O(6) quantum rotors on the dimerized chain

Each site of the infinite dimerized chain (odd and even bonds alternate) has a unit vector n with 6 components, whose squared angular momentum L² has levels l(l + 4). A site has 1 odd bond and 1 even bond.
H = ½ Σ L_i² − 6 Σ_odd n_i·n_j − 12 Σ_even n_i·n_j.
Bound the ground-state energy per site, e.

Bounds are rounded outwards (lower ones down, upper ones up). Gaps come from the printed bounds.

Write the coupling as −9n·γn, where the matrix γ has 1/3 on odd bonds and 2/3 on even bonds. Then −1 ≤ γ ≤ 1, and dropping L² gives e ≥ −9. Next give each bond the share |γ_ij| of its ends' kinetic energy. Its ground state is rotation invariant, and there it is |γ_ij| times the pendulum L² − 18 cos θ, with cos θ = n_i·n_j, which is tridiagonal on the zonal harmonics C_l, since cos θ C_l = ((l + 4)C_(l+1) + l C_(l−1))/(2l + 4). Its off-diagonal entries are negative, so putting any positive numbers in place of the C_l bounds it by the least ratio of a row's value to its C_l. Successive ratios C_l/C_(l−1) = 0.386, 0.279, 0.209, 0.162, 0.16, 1, 1, … give at least −6.96. The shares add up to ½ per site, so e ≥ −3.480.

Completing a square gives L_i² ≥ div F_i − F_i² for any tangent field F_i. For a matrix B = b(γ), let F_i be the part of (Bn)_i tangent to the sphere, and s = n_i·(Bn)_i. Then L_i² ≥ 5(B_ii − s) + s² − (Bn)_i², and s² − 5s ≥ −25/4. What is left of H is a quadratic form in unit vectors, which its extreme eigenvalue bounds, so
e ≥ (5/2) tr b − 25/8 − ½ max(b² + 18γ),
with the trace taken per site and the maximum over −1 ≤ γ ≤ 1. Closed walks, with steps u = 1/3 and v = 2/3, give tr γ² = u² + v² = 5/9, tr γ⁴ = u⁴ + 4u²v² + v⁴ = 11/27 and tr γ⁶ = u⁶ + 9u⁴v² + 9u²v⁴ + v⁶ = 245/729, while tr γ = tr γ³ = tr γ⁵ = 0.
b = 3.88 − 2.32γ has tr b = 3.88 and b² + 18γ = 15.0544 − 0.0032γ + 5.3824γ² ≤ 20.44, so e ≥ −3.645.
b = 4.33 − 2.38γ − 0.67γ² has tr b ≈ 3.95778 and b² + 18γ = 18.7489 − 2.6108γ − 0.1378γ² + 3.1892γ³ + 0.4489γ⁴ ≤ 19.655, so e ≥ −3.059.
b = 4.38 − 2.05γ − 0.78γ² − 0.45γ³ has tr b ≈ 3.94667 and b² + 18γ = 19.1844 + 0.042γ − 2.6303γ² − 0.744γ³ + 2.4534γ⁴ + 0.702γ⁵ + 0.2025γ⁶ ≤ 19.21, so e ≥ −2.864.
The spherical model's b = √(18.381 − 18γ) has tr b ≥ 3.8653 by Gauss quadrature, so e ≥ −2.653.

From above, independent rotors with |ψ|² = exp(κ cos θ) have ⟨cos θ⟩ = m(κ) = I₃(κ)/I₂(κ) and energy (5/8)κm − 9m². At κ = 5.7, m = 0.6296 and e ≤ −1.324. Let h = 18γn. The Jastrow state |ψ|² = exp(½β Σ n·h) has, by parts, the energy ((5/8)β − ½)⟨n·h⟩. Take β = 0.32. Its bonds are independent, so ⟨n·h⟩ = 6m(1.92) + 12m(3.84) ≥ 7.866, and e ≤ −2.359. If |ψ|² is the distribution of the directions of correlated Gaussian vectors, the bound is only −2.083.

The table collects the lower bounds, by the degree of b. Gaps to −2.359 are relative to the best trial state's |e|, 2.359.
method | e ≥ | gap | seconds
single bonds | −3.480 | 48% | –
degree 1 | −3.645 | 55% | 0.007
degree 2 | −3.059 | 30% | 0.01
degree 3 | −2.864 | 21% | 0.01
degree 5 | −2.706 | 15% | 0.02
degree 8 | −2.669 | 13% | 0.08
square root | −2.653 | 12% | 0.2
So −2.653 ≤ e ≤ −2.359. Second-order perturbation theory gives −(1/2 × 36 + 1/2 × 144)/30 ≈ −3.000, below the proved floor. Spin waves give −9 + 5/2 × 3.778 ≈ 0.45, above a trial state.

With N components, the coupling scaled as N(N − 1), and the better lower bound's gap relative to the size of the upper bound:
N | factor | e ≥ (bonds) | e ≥ (square root) | e ≤ | state | gap
2 | 1/15 | −0.254 | −0.238 | −0.165 | Jastrow | 44%
3 | 0.2 | −0.728 | −0.609 | −0.485 | Jastrow | 26%
5 | 2/3 | −2.340 | −1.815 | −1.583 | Jastrow | 15%
9 | 2.4 | −8.24 | −6.11 | −5.60 | Jastrow | 9.1%
16 | 8 | −27.09 | −19.64 | −18.49 | Jastrow | 6.2%
32 | 496/15 | −111.06 | −79.35 | −75.99 | Gaussian | 4.4%